Rydberg blockade on a dodecahedron, at detuning Δ = 2

Among 20 atoms, the blockaded pairs are the path 1–2–…–20, 1–8, 1–17, 2–15, 3–7, 4–14, 5–12, 6–10, 9–18, 11–19, 13–20, 16–20. No such pair may be doubly excited. In units of half the Rabi frequency, H = −Σ σˣᵢ − Δk on the allowed configurations, where k counts excited atoms and Δ = 2. Bound the lowest energy E₀.

Bounds, including those on Hψ/ψ, ⟨k⟩ and the cliques' levels, are rounded outwards (lower ones down, upper ones up). Widths come from the printed bounds.

Keeping the blockade only inside the cliques {1,8}, {2,15}, {3,4}, {5,12}, {6,7}, {9,10}, {11,19}, {13,14}, {16,20}, {17,18} enlarges the space, which can only lower the energy. Each clique is then a superatom whose drive grows as √size, with lowest level −(2 + √(4 + 4×2))/2 > −2.733, so E₀ ≥ −10×2.733 = −27.33.

Off-diagonal elements are ≤ 0, so E₀ ≥ min Hψ/ψ for any ψ > 0 (Barta). The N(k) configurations with k excitations leave at most F(k) atoms free to be excited. Take ψ = 1.15ᵏ. Then Hψ/ψ (last column) is lowest for an excited set that leaves the most free:
k | N | such a set | its free atoms | F | −k/1.15 − 2k − 1.15F ≥
0 | 1 | {} | {1…20} | 20 | −23
1 | 20 | {1} | {3…7,9…16,18,19,20} | 16 | −21.27
2 | 160 | {1,3} | {5,6,9…16,18,19,20} | 13 | −20.69
3 | 660 | {1,3,5} | {9,10,11,13,14,15,16,18,19,20} | 10 | −20.11
4 | 1510 | {1,3,6,9} | {11…16,19,20} | 8 | −20.68
5 | 1912 | {1,3,5,9,11} | {13,14,15,16,20} | 5 | −20.1
6 | 1240 | {1,3,6,9,12,14} | {16,19,20} | 3 | −20.67
7 | 320 | {1,3,6,9,12,14,16} | {19} | 1 | −21.24
8 | 5 | {1,3,6,9,12,14,16,19} | {} | 0 | −22.96
So this ψ gives E₀ ≥ −23.00. From above, ψ = 1.3ᵏ weights the rows by N×1.69ᵏ ≈ 1, 33.8, 457, 3186, 12,318, 26,359, 28,890, 12,600, 333. The unrounded weights give ⟨k⟩ ≥ 5.414, so E₀ ≤ −(2 + 2/1.3)⟨k⟩ ≤ −19.15.

Now let ψ be any function of k. Barta gives E₀ ≥ −20.75 if every ratio r(k) = ψ(k+1)/ψ(k) has F(k)r(k) ≤ 20.75 − 2k − k/r(k−1). Rounding each down:
  r(0) = 20.75/20 → 1.0375
  r(1) = (20.75 − 2 − 1/1.0375)/16 → 1.1116
  r(2) = (20.75 − 4 − 2/1.1116)/13 → 1.15
  r(3) = (20.75 − 6 − 3/1.15)/10 → 1.2141
  r(4) = (20.75 − 8 − 4/1.2141)/8 → 1.1819
  r(5) = (20.75 − 10 − 5/1.1819)/5 → 1.3039
  r(6) = (20.75 − 12 − 6/1.3039)/3 → 1.3828
  r(7) = (20.75 − 14 − 7/1.3828)/1 → 1.6878
and finally 20.75 − 16 − 8/1.6878 ≈ 0.010 ≥ 0. This is a tridiagonal eigenproblem with squared off-diagonals (k+1)F(k) = 20, 32, 39, 40, 40, 30, 21, 8. Rayleigh's upper bound replaces F(k) by its mean (k+1)N(k+1)/N(k), giving 20, 2²×160/20 ≈ 32.0, 3²×660/160 ≈ 37.1, 4²×1510/660 ≈ 36.6, 5²×1912/1510 ≈ 31.7, 6²×1240/1912 ≈ 23.3, 7²×320/1240 ≈ 12.6, 8²×5/320 ≈ 1.00.

Barta's and Rayleigh's bounds, each optimized separately, with parameters counted after symmetry and widths relative to the 3.5256 that driving provably gains below −16:
  ψ(k), from the two tridiagonal eigenvalues (8 parameters): [−20.7491, −19.1956], 44%
  × a factor per free atom (9 parameters): [−20.0503, −19.3242], 21%
  × second-neighbour pair factors (10 parameters): [−20.0502, −19.3360], 20%
  eigenvector (all 5828 configurations): [−19.5257, −19.5256]

Elsewhere ψ(k) gives [−4.19, −4.15] at Δ = −4, [−11.28, −10.66] at Δ = 0 and [−160.41, −160.05] at Δ = 20. For large Δ the ends approach −8Δ − 8/Δ and −8Δ − 1.00/Δ.